Stacking of close-packed layers, with V₂, V₃, V₅ and V₆

An infinite stack of close-packed layers has each layer in position A, B or C, unlike the one below. Let δₖ be 1 if layers i − k and i have the same position, and 0 otherwise. The energy is the sum over i of w = V₂δ₂ + V₃δ₃ + V₅δ₅ + V₆δ₆. Bound the least energy per layer, E₀, over all sequences, for (V₂, V₃, V₅, V₆) = (−3, −4, 2, 8), (−1, 1, 2, 2) and (3, 9, 8, −1).

Call a layer h if its two neighbours have the same position, and c otherwise. Then δ₂ = 1 after h, δ₃ = 1 after cc, δ₅ = 1 after ccch, cchh, chhc, hccc or hhcc and δ₆ = 1 after ccccc, cchcc, chcch, chchh, chhhc, hcchc, hchch, hchhh, hhchc, hhhch or hhhhh. A sequence is a walk v → v′ on 16 states, the last four symbols, and w(x) is the cost of appending x. For any function u, u(v′) − u(v) telescopes, so E₀ ≥ min [w + u(v′) − u(v)] over all steps. Any cycle's mean cost is an upper bound, and the best u reaches the minimum mean cycle.

For (−3, −4, 2, 8), no step is cheaper than appending c to hccc, so E₀ ≥ −4. Howard's policy iteration chooses one step p from each state, at first the cheapest. It keeps the best cycle, reroutes the states that miss it, and solves u(v) = w − (cycle mean) + u(v′) along p. The next round takes the steps of least w + u(v′). The table gives each round's p, after rerouting, and its u.

v | w(c) | w(h) | p₁ | u₁
cccc | 4 | −1 | h | 2
ccch | 0 | −1 | h | 1
cchc | 4 | −3 | h | −1
cchh | 2 | −3 | h | 0
chcc | −2 | 5 | c | 0
chch | 0 | 5 | c | 0
chhc | −2 | −3 | c | 0
chhh | 8 | −3 | h | 1
hccc | −4 | −1 | c | 0
hcch | 8 | −1 | h | 1
hchc | −4 | 5 | c | −2
hchh | 2 | 5 | c | 4
hhcc | −2 | −3 | h | 0
hhch | 8 | −3 | h | 3
hhhc | −2 | 5 | c | 0
hhhh | 0 | 5 | c | 2

Round 1: repeating (hhcchh) = 18R gives E₀ ≤ −2. Take u = u₁. Then no excess Δ = w + u(v′) − u(v) + 2 is negative:

v | u | Δ(c) | Δ(h)
cccc | 2 | 6 | 0
ccch | 1 | 0 | 0
cchc | −1 | 7 | 0
cchh | 0 | 4 | 0
chcc | 0 | 0 | 8
chch | 0 | 0 | 11
chhc | 0 | 0 | 2
chhh | 1 | 9 | 0
hccc | 0 | 0 | 2
hcch | 1 | 8 | 0
hchc | −2 | 0 | 9
hchh | 4 | 0 | 4
hhcc | 0 | 0 | 0
hhch | 3 | 5 | 0
hhhc | 0 | 0 | 10
hhhh | 2 | 0 | 7

Δ vanishes along hhhh → hhhc → hhcc → hcch → cchh → chhh → hhhh, which repeats (cchhhh), the polytype 18R with layers ABCACACABCBCBCABAB, so E₀ = (4V₂ + V₃ + 2V₅)/6 = −2. Other cycles, such as (cccchch) = 7H and (cccchhhh) = 24R, have no excess either. In all, 15 steps on 13 states lie on such cycles. The largest eigenvalue of their adjacency matrix is the root 1.1446 of x¹³ − x⁷ − x⁶ − x⁵ + 1, whose logarithm, 0.135, is the residual entropy per layer. Now vary V₃ alone. As E₀ is concave, certificates at the crossings and limits (not shown) prove the whole table.

a ground state | E₀ | range
(c) = 3C | 8 + V₃ | V₃ ≤ −31/2
(cccch) = 10H | (9 + 3V₃)/5 | −31/2 ≤ V₃ ≤ −73/6
(cccchch) = 7H | (3V₃ − 2)/7 | −73/6 ≤ V₃ ≤ −4
(cchhhh) = 18R | (V₃ − 8)/6 | −4 ≤ V₃ ≤ 0
(chh) = 9R | −4/3 | V₃ ≥ 0

For (−1, 1, 2, 2), no step is cheaper than appending h to cchc, so E₀ ≥ −1.

v | w(c) | w(h) | p₁ | u₁ | p₂ | u₂
cccc | 3 | 1 | h | 2 | h | 1
ccch | 0 | 1 | c | 1 | h | 0
cchc | 3 | −1 | h | 1 | h | 1
cchh | 2 | −1 | h | −1 | h | −1
chcc | 3 | 1 | h | 1 | h | 1
chch | 0 | 1 | c | 2 | c | 2
chhc | 3 | −1 | h | −1 | h | −1
chhh | 2 | −1 | h | 0 | h | 0
hccc | 1 | 1 | c | 3 | h | 1
hcch | 2 | 1 | h | 0 | h | 0
hchc | 1 | 1 | c | 2 | c | 2
hchh | 2 | 1 | h | 1 | h | 1
hhcc | 3 | −1 | h | −1 | h | −1
hhch | 2 | −1 | h | 0 | h | 0
hhhc | 3 | 1 | h | 1 | h | 1
hhhh | 0 | 1 | c | 1 | c | 1

Gaps are relative to the full range of the energy per layer, from the minimum to the maximum mean cycle, 3.
Round 1: repeating (hchhh) = 15R gives E₀ ≤ 0. A worst step, ccch → cchh, gives E₀ ≥ 1 − 1 − 1 = −1, a gap of 33%.
Round 2: repeating (hchhh) = 15R gives E₀ ≤ 0. Take u = u₂. Then no excess Δ = w + u(v′) − u(v) is negative:

v | u | Δ(c) | Δ(h)
cccc | 1 | 3 | 0
ccch | 0 | 1 | 0
cchc | 1 | 3 | 0
cchh | −1 | 2 | 0
chcc | 1 | 3 | 0
chch | 2 | 0 | 0
chhc | −1 | 3 | 0
chhh | 0 | 3 | 0
hccc | 1 | 1 | 0
hcch | 0 | 3 | 0
hchc | 2 | 0 | 1
hchh | 1 | 0 | 0
hhcc | −1 | 5 | 0
hhch | 0 | 4 | 0
hhhc | 1 | 1 | 0
hhhh | 1 | 0 | 1

Δ vanishes along hchh → chhc → hhch → hchh, which repeats (chh), the polytype 9R with layers ABCBCACAB, so E₀ = (2V₂ + V₅)/3 = 0. Other cycles, such as (chhhh) = 15R, have no excess either. In all, 7 steps on 6 states lie on such cycles. The largest eigenvalue of their adjacency matrix is the root 1.1939 of x⁵ − x² − 1, whose logarithm, 0.177, is the residual entropy per layer. Now vary V₃ alone.

a ground state | E₀ | range
(c) = 3C | 2 + V₃ | V₃ ≤ −3
(cccchch) = 7H | (2 + 3V₃)/7 | −3 ≤ V₃ ≤ −12/11
(cchhhh) = 18R | V₃/6 | −12/11 ≤ V₃ ≤ 0
(chh) = 9R | 0 | V₃ ≥ 0

For (3, 9, 8, −1), no step is cheaper than appending c to chhh, so E₀ ≥ −1.

v | w(c) | w(h) | p₁ | u₁ | p₂ | u₂
cccc | 8 | 11 | h | 11 | h | 11
ccch | 0 | 11 | c | 1 | c | 1
cchc | 8 | 3 | h | 2 | h | 2
cchh | 8 | 3 | h | 0 | h | 0
chcc | 17 | 2 | h | 1 | h | 1
chch | 0 | 2 | c | 0 | c | 0
chhc | 17 | 3 | h | 1 | h | 1
chhh | −1 | 3 | c | −2 | c | −2
hccc | 9 | 11 | c | 19 | h | 11
hcch | −1 | 11 | c | 0 | c | 0
hchc | 9 | 2 | h | 1 | h | 1
hchh | 8 | 2 | h | −1 | h | −1
hhcc | 17 | 3 | h | 2 | h | 2
hhch | −1 | 3 | c | −1 | c | −1
hhhc | 17 | 2 | h | 0 | h | 0
hhhh | 0 | 2 | c | −1 | c | −1

Gaps are relative to the full range, 59/5.
Round 1: repeating (ch) = 4H gives E₀ ≤ 1. The worst step, hccc → ccch, gives E₀ ≥ 11 + 1 − 19 = −7, a gap of 68%.
Round 2: repeating (ch) = 4H gives E₀ ≤ 1. Take u = u₂. Then no excess Δ = w + u(v′) − u(v) − 1 is negative:

v | u | Δ(c) | Δ(h)
cccc | 11 | 7 | 0
ccch | 1 | 0 | 9
cchc | 2 | 6 | 0
cchh | 0 | 8 | 0
chcc | 1 | 26 | 0
chch | 0 | 0 | 0
chhc | 1 | 17 | 0
chhh | −2 | 0 | 3
hccc | 11 | 8 | 0
hcch | 0 | 0 | 10
hchc | 1 | 8 | 0
hchh | −1 | 9 | 0
hhcc | 2 | 25 | 0
hhch | −1 | 0 | 2
hhhc | 0 | 18 | 0
hhhh | −1 | 0 | 1

Δ vanishes along chch → hchc → chch, which repeats (ch), the polytype 4H with layers ABCB, so E₀ = (V₂ + V₆)/2 = 1. Other cycles, such as (chchhh) = 6H, have no excess either. In all, 7 steps on 6 states lie on such cycles. The largest eigenvalue of their adjacency matrix is the root 1.2106 of x⁶ − x⁴ − 1, whose logarithm, 0.191, is the residual entropy per layer. Now vary V₆ alone.

a ground state | E₀ | range
(chchhh) = 6H | 2 + V₆ | V₆ ≤ −1
(ch) = 4H | (3 + V₆)/2 | −1 ≤ V₆ ≤ 19/3
(chh) = 9R | 14/3 | V₆ ≥ 19/3